The equation of state of the Hubbard model on a chain with four-rings and five sites per cell

Spin-½ electrons move on an infinite one-dimensional lattice with sites A, B, C, D and E in each cell. Each cell's bonds, with the far end's cell offset in brackets, are of three types:
  α: A–C, B–C
  β: A–E, B–E
  γ: C–D, C–D(1)
Coordination numbers are 2 for A, B, D and E, and 4 for C.

  H = −Σ_bonds t T_ij + Σ_sites U d_i,

with T_ij = Σ_σ (c†_iσ c_jσ + h.c.), n_i = n_i↑ + n_i↓ and d_i = n_i↑ n_i↓. Here t = 1 and U = 2. Let e(n) be the ground-state energy per site at n electrons per site. What do bounds on it prove about the chemical potential, the charge gap at n = 3/5 and phase separation?

Bounds are rounded outwards (lower ones down, upper ones up), and the lines' intercepts down. Percentages come from the printed numbers.

Lower bounds come from Anderson's argument. In a symmetry-averaged state equivalent terms have equal means, so one cell of H − μ Σ n_i has the same mean as any cluster operator h with the same total coefficient for each type of term. That mean is at least the lowest level of h over all particle numbers. The equivalent sites are A ~ B. The coefficients are optimized on the sites A0 C0 D0 E0, and then on C0 A1 B1 C1 D1 E1 C2 D2, there with T_ij and S_i·S_j allowed on further pairs (S_i the spin at i), in 3 s a point. Sites are named by position, so B1 is site B of cell 1. Upper bounds are from matrix-product states of bond dimension up to 56. The gap between the two is given relative to the energy that the upper bound gains over uncorrelated sites, filled at random so as to minimize just the on-site terms.

At n = 3/5, with sites numbered from 1 as listed, the coefficients on four sites, at μ = −0.695, round to
  h = −2 T_12 − 2 T_14 − 2 T_23 + 4 d_1 + 2 d_2 + 2 d_3 + 2 d_4 + 1.39 n_1 + 0.695 n_2 + 0.695 n_3 + 0.695 n_4.
With 0, 1, 2, … electrons the lowest levels are about 0.00, −2.32, −4.050, −4.050, −3.44, −0.18, 3.59, 9.63, 16.95. The proved minimum gives e ≥ [−4.0503 − 0.695 × 3]/5 ≥ −1.228.

The table's other lower bounds, including all those on 8 sites, come from separate certificates that are not shown. Unless stated otherwise, what follows uses the better lower bound in each row. Each certificate holds at every density, as a line of slope μ below e(n).
n | lower bound, 4 sites | lower bound, 8 sites | upper bound | uncorrelated sites | gap | the better bound's line
1/5 | −0.523 | −0.504 | −0.481 | 0 | 4.8% | −0.046 − 2.293n
2/5 | −0.962 | −0.852 | −0.849 | 0 | 0.35% | −0.392 − 1.15n
3/5 | −1.228 | −1.004 | −0.974 | 0 | 3.1% | −0.76 − 0.407n
4/5 | −1.331 | −0.981 | −0.937 | 0 | 4.7% | −1.355 + 0.467n
1 | −1.353 | −0.871 | −0.837 | 0 | 4.1% | −1.871 + n
6/5 | −0.931 | −0.581 | −0.538 | 0.400 | 4.6% | −2.421 + 1.533n
Exactly, e(0) = 0 and e(2) = 2.

Since e is convex, its slopes on either side of n lie between those of any chords to a lower and a higher density. The best chords give:
  n = 1/5: μ ≥ (−0.504 − 0)/0.2 ≥ −2.52 and μ ≤ (−0.849 + 0.504)/0.2 ≤ −1.72
  n = 2/5: μ ≥ (−0.852 + 0.481)/0.2 ≥ −1.86 and μ ≤ (−0.974 + 0.852)/0.2 ≤ −0.61
  n = 3/5: μ ≥ (−1.004 + 0.849)/0.2 ≥ −0.78 and μ ≤ (−0.937 + 1.004)/0.2 ≤ 0.34
  n = 4/5: μ ≥ (−0.981 + 0.974)/0.2 ≥ −0.04 and μ ≤ (−0.837 + 0.981)/0.2 ≤ 0.72
  n = 1: μ ≥ (−0.871 + 0.937)/0.2 ≥ 0.33 and μ ≤ (−0.538 + 0.871)/0.2 ≤ 1.67
  n = 6/5: μ ≥ (−0.581 + 0.837)/0.2 ≥ 1.28 and μ ≤ (2 + 0.581)/0.8 ≤ 3.23
The charge gap at n = 3/5, the jump of the slope, is at most 0.34 + 0.78 = 1.12. Chords cannot show that it is positive.

If two densities coexist, e is linear between them. That rules out these pairs, and any that enclose them:
  0 and 2/5: mixed with weights 1/2 and 1/2, they have energy at least −0.426, but e(1/5) ≤ −0.481;
  1/5 and 3/5: mixed with weights 1/2 and 1/2, they have energy at least −0.754, but e(2/5) ≤ −0.849;
  2/5 and 4/5: mixed with weights 1/2 and 1/2, they have energy at least −0.917, but e(3/5) ≤ −0.974;
  4/5 and 6/5: mixed with weights 1/2 and 1/2, they have energy at least −0.781, but e(1) ≤ −0.837;
  1 and 2: mixed with weights 4/5 and 1/5, they have energy at least −0.297, but e(6/5) ≤ −0.538.

At a given μ the density minimizes e − μn. A line a + sn and a trial value Φ of e − μn then require a + (s − μ)n ≤ Φ.
  At μ = −1.5 the state with n = 2/5 reaches −0.249, so n ≥ (−0.249 + 0.046)/(−2.293 + 1.5) ≥ 0.25 and n ≤ (−0.249 + 0.392)/(−1.15 + 1.5) ≤ 0.41.
  At μ = −0.8 the state with n = 2/5 reaches −0.529, so n ≥ (−0.529 + 0.392)/(−1.15 + 0.8) ≥ 0.39 and n ≤ (−0.529 + 0.760)/(−0.407 + 0.8) ≤ 0.59.
  At μ = 0 the state with n = 3/5 reaches −0.974, so n ≥ (−0.974 + 0.760)/(−0.407) ≥ 0.52 and n ≤ (−0.974 + 1.355)/0.467 ≤ 0.82.
  At μ = 0.8 the state with n = 1 reaches −1.637, so n ≥ (−1.637 + 1.355)/(0.467 − 0.8) ≥ 0.84 and n ≤ (−1.637 + 2.421)/(1.533 − 0.8) ≤ 1.07.